Free energy of a spin-1 Heisenberg cluster on a 2×3 grid with both diagonals

Quantum spins a, b, c, d, e, f of size 1 have H = ΣJ S·S′ = a·b + a·d + a·e + b·c + b·d + b·e + b·f + c·e + c·f + d·e + e·f. With ħ and Boltzmann's constant 1, bound F = −T ln Z at T = 3.

Bounds are rounded outwards (lower ones down, upper ones up), and the gaps between them come from the printed numbers.

There are 3⁶ = 729 states. With X = S(S + 1) = 2, the means mₙ of Hⁿ over them are m₁ = 0, m₂ = ΣJ²XX′/3 = (11×2²)/3 = 44/3 and, with eight triangles, abd, abe, ade, bce, bcf, bde, bef and cef, m₃ = (2/3)ΣΠ(JX) − ΣJ³XX′/6 = (2/3)(8×8) − 44/6 = 106/3. Exact integer traces give the next ones as 1976/3, 35990/9, 150424/3, 11750354/27.

Adding angular momenta, b·(a + c + d + e + f) ≥ −6, (a·d + a·e + d·e) ≥ −3 and (c·e + c·f + e·f) ≥ −3, so H ≥ −12. Parallel spins give the ceiling 11.

Z/729 is the mean over the spectrum of φ(x) = exp(−(1/3)x), whose derivatives alternate in sign. A Gauss, Radau or Lobatto rule replaces the spectrum by a few weighted nodes with the same first K moments. It fixes none, one or both of those two ends as nodes, and the others are the roots of an orthogonal polynomial. By Hermite's remainder it overestimates Z if it has a node at −12, and otherwise underestimates it.
K = 2: Radau gives (11/119) φ(−12) + (108/119) φ(11/9) ≈ 5.047 + 0.604, so F ≥ −24.971.
   Radau gives (33/37) φ(−4/3) + (4/37) φ(11) ≈ 1.391 + 0.003, so F ≤ −20.771.
K = 3: Lobatto gives 0.0374876 φ(−12) + 0.887245 φ(−75/176) + 0.0752672 φ(11) ≈ 2.0468 + 1.0227 + 0.0019, so F ≥ −23.142.
   Gauss, from the roots of 66x² − 159x − 968, gives 0.650018 φ(−2.81013) + 0.3500 φ(5.219) ≈ 1.65857 + 0.06145, so F ≤ −21.402.
K = 4: Radau, from the roots of 5222x² − 22258x − 64761, gives 0.012395 φ(−12) + 0.7314 φ(−1.985) + 0.2562 φ(6.247) ≈ 0.6767 + 1.4175 + 0.0319, so F ≥ −22.038.
   Radau, from the roots of 5269x² + 5049x − 53622, gives 0.47306 φ(−3.7050) + 0.4899 φ(2.747) + 0.03699 φ(11) ≈ 1.6266 + 0.1961 + 0.0009, so F ≤ −21.577.
K = 5: Lobatto, from the roots of 966789x² − 424279x − 10414482, gives 0.0043769 φ(−12) + 0.55856 φ(−3.070) + 0.40587 φ(3.509) + 0.031198 φ(11) ≈ 0.239 + 1.554 + 0.126 + 0.001, so F ≥ −21.732.
   Gauss, from the roots of x³ − 5.2838x² − 32.180x + 42.162, gives 0.34569 φ(−4.3479) + 0.55146 φ(1.1423) + 0.1028 φ(8.489) ≈ 1.4727 + 0.3768 + 0.0061, so F ≤ −21.629.
K = 6: Radau, from the roots of x³ − 7.27761x² − 23.6815x + 66.8887, gives 0.001862 φ(−12) + 0.43481 φ(−3.7584) + 0.4858 φ(1.961) + 0.07757 φ(9.075) ≈ 0.1017 + 1.5219 + 0.2527 + 0.0038, so F ≥ −21.669.
   Radau, from the roots of x³ + 0.1729x² − 26.95x − 13.37, gives 0.2239 φ(−5.015) + 0.5403 φ(−0.4991) + 0.2123 φ(5.341) + 0.02351 φ(11) ≈ 1.191 + 0.638 + 0.036 + 0.001, so F ≤ −21.646.

Twenty traces took 0.3 s. Gaps are relative to −T ln 729 − F, which is 1.87 at the last row's midpoint.
K | F ≥ | F ≤ | gap
6 | −21.669 | −21.646 | 1.2%
7 | −21.6523 | −21.6488 | 0.19%
8 | −21.65023 | −21.64957 | 0.035%
9 | −21.649743 | −21.649660 | 0.0044%
10 | −21.649695 | −21.649681 | 0.00075%
11 | −21.6496840 | −21.6496827 | 7.0×10⁻⁵%
For the lower bound at K = 6, the bond-by-bond floor −22 gives −21.737, and the floor −7.01 from a certified diagonalization gives −21.655.

The susceptibility has χT = tr M²e^(−H/T)/Z, with M = ΣSᶻ. The same rules bound that trace, on the spectrum weighted by M², and it is divided by the opposite bound on Z. The mean of M² over all states is ΣX/3 = 4, that of M²H is (2/9)ΣJXX′ = 88/9, and higher powers of H give 2476/27, 17080/27, 498724/81, 1531544/27. With K = 12:
T | F ≥ | F ≤ | χT ≥ | χT ≤
12 | −79.672 | −79.671 | 3.292 | 3.293
6 | −40.617 | −40.616 | 2.768 | 2.769
3 | −21.650 | −21.649 | 2.083 | 2.084
3/2 | −12.894 | −12.893 | 1.433 | 1.435
3/4 | −9.35 | −9.25 | 0.97 | 1.40